Choosing moments to bound the energy of an acyclic C₁₁H₁₃ cation in the Hubbard model

The neutral parent is C₁₁H₁₃, with the SMILES [CH2]C(=CC=C)C(=C)C=CC=C. Its 11 carbons, numbered in that order, have one π orbital each, and the 10 bonds are 1–2–3–4–5, 6–7, 8–9–10–11, 2–6 and 6–8. The Hamiltonian is H = −t Σ hᵢⱼ + U Σ nᵢ↑nᵢ↓, where hᵢⱼ = Σσ (c†ᵢσ cⱼσ + h.c.) hops along a bond. Here t = 1 and U = 4, so energies are in units of t.

E₀ is the lowest energy of this finite lattice model with 10 π electrons. Which of 10 families of constraints raise a lower bound on it most?

Bounds are rounded outwards (lower ones down, upper ones up), and in the table of candidates, shares between 1.5% and 2% are rounded down. Unless stated otherwise, gaps and percentages come from the printed numbers.

The Hückel levels are ±2.133, ±1.659, ±1.331, ±0.863, ±0.426 and 0, so 10 free electrons close a shell below a gap of 0.426, at a total of −12.82. With the interaction, the best determinant found, which breaks spin symmetry with |n↑ − n↓| up to 0.87, gives E₀ ≤ −5.491, and a Lanczos vector of spin 0 over 213,444 determinants gives E₀ ≤ −6.860. Their difference, 1.369, serves as the correlation energy.

A ground state makes the matrix ⟨A†B⟩ positive semidefinite for A, B in any list of operators, and has ⟨A†(Σnᵢ − 10)⟩ = 0, so the least ⟨H⟩ under these conditions is a lower bound. The first list has 1, cᵢσ, nᵢ, nᵢ↑nᵢ↓, cᵢ↑cᵢ↓, the spins Sᵢ and their adjoints. Averaging over spin rotations leaves 407 unknown moments, and the bound is −12.825, which up to rounding is no better than dropping the interaction. No state has the optimal moments found. They make atom 10 empty, single and double with probabilities p₀ = 0.000, p₁ = 1.000 and p₂ = 0.000, for which Cauchy–Schwarz limits √(⟨h₉,₁₀⟩² + ⟨h₁₀,₁₁⟩²) to √(8p₁)(√p₀ + √p₂) = 0.00, yet they have √(0.960² + 1.746²) = 1.99.

At atom 2 the equations of motion are
  [c₂↑, H] = −c₁↑ − c₃↑ − c₆↑ + 4n₂↓c₂↑,
  [n₂↓c₂↑, H] = 4n₂↓c₂↑ − (n₂↓c₁↑ − S⁻₂c₁↓ + c†₁↓c₂↑c₂↓) − (n₂↓c₃↑ − S⁻₂c₃↓ + c†₃↓c₂↑c₂↓) − (n₂↓c₆↑ − S⁻₂c₆↓ + c†₆↓c₂↑c₂↓).
They suggest some of these 10 candidates, each taken together with adjoints, spin-rotated images and i ↔ j:
- Hubbard operators: nᵢ↓cᵢ↑ on the 11 atoms
- singlet pairs: cᵢ↑cⱼ↓ − cᵢ↓cⱼ↑ on the 10 bonds
- triplet pairs: cᵢ↑cⱼ↑ on the 10 bonds
- spin-dressed electrons: Sᶻᵢcⱼ↑ + S⁻ᵢcⱼ↓ on the 10 bonds
- charge-dressed electrons: nᵢcⱼ↑ on the 10 bonds
- spin-3/2 operators: S⁺ᵢcⱼ↓ on the 10 bonds
- spin twists: Sᵢ×Sⱼ on the 10 bonds
- distant spin dressings: Sᶻᵢcₖ↑ + S⁻ᵢcₖ↓ on the 11 pairs i, k two bonds apart
- two-site density matrices: ρ ⪰ 0 on the 10 bonds
- three-site density matrices: ρ ⪰ 0 on the 11 connected triples

Each round tries every candidate left. The table gives the share of the remaining gap that it closes, and the best is kept. A row ends when its family is kept, and too large means over 3500 moments. Nothing tried in round 5 reaches 2%, so we stop there. Figures for sets whose bounds aren't printed use unrounded values.

candidate | round 1 | round 2 | round 3 | round 4 | round 5
Hubbard operators | 79% | 51% | 40%
singlet pairs | 43% | 21% | 22% | 5% | 1.6%
triplet pairs | 0% | 15% | 0% | 0% | 0%
spin-dressed electrons | 0% | 52%
charge-dressed electrons | 50% | 15% | 9% | 10% | too large
spin-3/2 operators | 0% | 20% | 0% | 0% | 0%
spin twists | 0% | 8% | 0% | 0% | 0.1%
distant spin dressings | 0% | 4% | 9% | 20%
two-site density matrices | 45% | 0% | 0% | 0% | 0%
three-site density matrices | 79%

round | added | moments | largest block | seconds for the kept set | E₀ ≥ | gap/correlation energy
1 | three-site density matrices | 1218 | 22 | 2.4 | −8.093 | 90%
2 | spin-dressed electrons | 1490 | 31 | 3.7 | −7.457 | 44%
3 | Hubbard operators | 1728 | 42 | 5.2 | −7.219 | 26%
4 | distant spin dressings | 2603 | 64 | 13 | −7.146 | 21%

The spin-dressed electrons work together with the three-site density matrices: they raise the bound by under 0.001 in round 1, but by 0.636 in round 2. Once the three-site density matrices are in, the gain from Hubbard operators falls from 4.732 to 0.630. Leaving one family out of the final set multiplies its gap by 1.55 (three-site density matrices), 1.74 (spin-dressed electrons), 1.91 (Hubbard operators) and 1.26 (distant spin dressings).

Here are some uncertified moments of the optima found, beside the trial state's.

moment | round 1 | round 2 | round 4 | trial state
⟨n₁⟩ | 0.896 | 0.888 | 0.914 | 0.836
⟨n₂⟩ | 0.938 | 0.893 | 0.871 | 0.826
⟨n₃⟩ | 0.897 | 0.827 | 0.866 | 0.735
⟨n₄⟩ | 0.919 | 0.889 | 0.917 | 0.863
⟨n₅⟩ | 0.893 | 0.879 | 0.925 | 0.851
⟨n₁↑n₁↓⟩ | 0.038 | 0.034 | 0.038 | 0.032
⟨n₂↑n₂↓⟩ | 0.111 | 0.090 | 0.091 | 0.088
⟨n₃↑n₃↓⟩ | 0.084 | 0.064 | 0.069 | 0.051
⟨n₄↑n₄↓⟩ | 0.094 | 0.085 | 0.087 | 0.081
⟨n₅↑n₅↓⟩ | 0.045 | 0.043 | 0.049 | 0.042
⟨h₁₂⟩ | 1.106 | 1.026 | 1.032 | 1.083
⟨h₂₃⟩ | 1.148 | 1.024 | 0.982 | 0.977
⟨h₂₆⟩ | 1.133 | 0.931 | 0.771 | 0.697
⟨h₃₄⟩ | 1.170 | 1.073 | 1.020 | 1.000
⟨h₄₅⟩ | 1.121 | 1.175 | 1.150 | 1.236
⟨S₁·S₂⟩ | −0.352 | −0.275 | −0.295 | −0.276
⟨S₂·S₃⟩ | −0.298 | −0.195 | −0.192 | −0.146
⟨S₂·S₆⟩ | −0.271 | −0.148 | −0.103 | −0.092
⟨S₃·S₄⟩ | −0.313 | −0.246 | −0.254 | −0.183

The mean occupations per one-electron orbital, each rounded on its own, are:

level | round 1 | round 2 | round 4 | trial state
−2.133 | 1.958 | 1.896 | 1.851 | 1.842
−1.659 | 1.932 | 1.856 | 1.817 | 1.803
−1.331 | 1.956 | 1.835 | 1.761 | 1.762
−0.863 | 1.894 | 1.697 | 1.639 | 1.638
−0.426 | 1.306 | 1.298 | 1.298 | 1.536
0.000 | 0.443 | 0.418 | 0.694 | 0.271
0.426 | 0.021 | 0.376 | 0.294 | 0.425
0.863 | 0.059 | 0.221 | 0.198 | 0.242
1.331 | 0.282 | 0.135 | 0.176 | 0.189
1.659 | 0.046 | 0.166 | 0.157 | 0.174
2.133 | 0.103 | 0.101 | 0.115 | 0.118

With the multipliers checked in interval arithmetic, the families kept give −7.146 ≤ E₀ ≤ −6.860. For other values of U, here is the bracket with the first list and Hubbard operators, and the share of it that one more family closes.

U | 1 | 2 | 8 | 16
E₀ ≤ | −10.726 | −9.075 | −4.822 | −3.529
E₀ ≥ | −10.968 | −9.716 | −6.486 | −5.308
singlet pairs | 0% | 0% | 0% | 0%
triplet pairs | 0% | 0% | 0% | 0%
spin-dressed electrons | 63% | 53% | 49% | 53%
charge-dressed electrons | 25% | 16% | 22% | 38%
spin-3/2 operators | 0% | 0% | 0% | 0%
spin twists | 0% | 0% | 0% | 0%
distant spin dressings | 52% | 40% | 30% | 28%
two-site density matrices | 2% | 3% | 32% | 58%
three-site density matrices | 46% | 46% | 65% | 80%